A one-dimensional cluster A₂B₂ with contact forces

The real line holds two bosons A of mass 5 and two bosons B of mass 9. H = Σpᵢ²/2mᵢ + Σgᵢⱼδ(xᵢ − xⱼ) over six pairs (ħ = 1), where g(AA) = −1, g(AB) = −4 and g(BB) = 0. Is A₂B₂ stable, and where is the bottom E of its spectrum?

Decimal bounds, including those on the margin of stability, are rounded outwards (lower ones down, upper ones up). Percentages come from the printed bounds.

A pair of reduced mass μ has the cusp exp(−κ|x|), with κ = −μg: κ(AA) = 1 × 5/2 = 5/2, κ(AB) = 4 × 45/14 = 90/7 and κ(BB) = 0 × 9/2 = 0. So A₂ is bound at −½ × 5/2 × 1 = −5/4 and AB is bound at −½ × 90/7 × 4 = −180/7.

Hall–Post: the internal kinetic energy is the sum of the pairs' relative ones with weights (mᵢ + mⱼ)/28, and each weight divides that pair's energy. That gives E ≥ −(5/4)/(5/14) − 4 × (180/7)/(1/2) = −2929/14 ≥ −209.2143.

Barta: E is at least the least Hψ/ψ of any positive ψ. The product ψ of the six cusps cancels every δ, and decays in each gap at the rate a = Σκ of the pairs spanning it. With vᵢ = −∂ᵢ ln ψ/mᵢ, the four orderings up to reflection have
ordering | a | v | Hψ/ψ = −Σ½mv² | probability
AABB | 395/14, 360/7, 180/7 | −79/14, −65/14, 20/7, 20/7 | −31205/392 − 21125/392 − 1800/49 − 1800/49 = −5795/28 | 0.2149
ABAB | 395/14, 395/14, 180/7 | −79/14, 0, 1/2, 20/7 | −31205/392 − 5/8 − 1800/49 = −3275/28 | 0.3917
ABBA | 395/14, 395/14, 395/14 | −79/14, 0, 0, 79/14 | −31205/392 − 31205/392 = −31205/196 | 0.1785
BAAB | 180/7, 395/14, 180/7 | −20/7, −1/2, 1/2, 20/7 | −1800/49 − 5/8 − 5/8 − 1800/49 = −14645/196 | 0.2149
The least value, in AABB, proves E ≥ −5795/28 ≥ −206.9643. The probabilities go as 1/Πa, halved for ABBA and BAAB with no separate mirror image, and averaging with their unrounded values gives E ≤ −134.7673.

The v need not be a gradient. Squaring ∂ᵢ + mᵢvᵢ proves E ≥ −max Σ½mv² whenever the separation speeds of two neighbours, before and after their exchange, add up to at least −2g: 2 for AA, 8 for AB and 0 for BB. The optimum rounds to this, with v reversed and negated in mirror images.
ordering | v | Σ½mv²
AABB | −4.74, −3.74, 2.36, 2.36 | 141.2644
ABAB | −5.55, −1, 0.9, 3.58 | 141.20505
ABBA | −5.32, 0, 0, 5.32 | 141.512
BAAB | −3.95, −0.5, 0.5, 3.95 | 141.6725
In ABAB, for instance, AB has 4.55 + 3.45 = 8 with BAAB, BA has 1.9 + 6.1 = 8 with AABB and AB has 2.68 + 5.32 = 8 with ABBA. Hence E ≥ −141.6725.

For an upper bound, let the rate in a gap depend freely on the two groups that it separates: a = 27 for A–AB₂, 29.1 for B–A₂B, 47.5 for A₂–B₂ and 32.1 for AB–AB.
ordering | probability | v | Σ½mv² | contacts Σga
AABB | 0.2523 | −5.4, −4.1, 92/45, 97/30 | 180.8 | −27 − 190 = −217
ABAB | 0.3733 | −5.4, −17/30, 0.6, 97/30 | 122.3 | −108 − 128.4 − 116.4 = −352.8
ABBA | 0.2012 | −5.4, −17/30, 17/30, 5.4 | 148.7 | −108 − 108 = −216
BAAB | 0.1732 | −97/30, −0.6, 0.6, 97/30 | 95.89 | −116.4 − 32.1 − 116.4 = −264.9
The unrounded entries give E ≤ −138.0078, and sums of 3, 8 and 24 such functions, with identical particles told apart and then symmetrized, give −138.5778, −139.0950 and −139.2413 (1.4 s).

Against E ≤ −139.2413, relative gaps are 50% for Hall–Post, 49% for Barta and 1.5% for the unrounded v, whose bound is −141.3518 (10 ms). Uncertified, the optimum's multipliers (and the trial state) give probability 0.349 (0.374) to ABAB, 0.302 (0.272) to AABB and 0.212 (0.199) to ABBA, the trial state's three likeliest orderings, while ⟨δ⟩ is 12.36 (12.35) for AA, 16.90 (16.63) for AB and 12.05 (13.24) for BB.

The same bound on the fragments gives thresholds of at least −60.7798 for B + A₂B, at least −58.2435 for A + AB₂, −360/7 for AB + AB and −5/4 for A₂ + B₂. So A₂B₂ is stable, by at least 78.4615, or about 56% of |E|.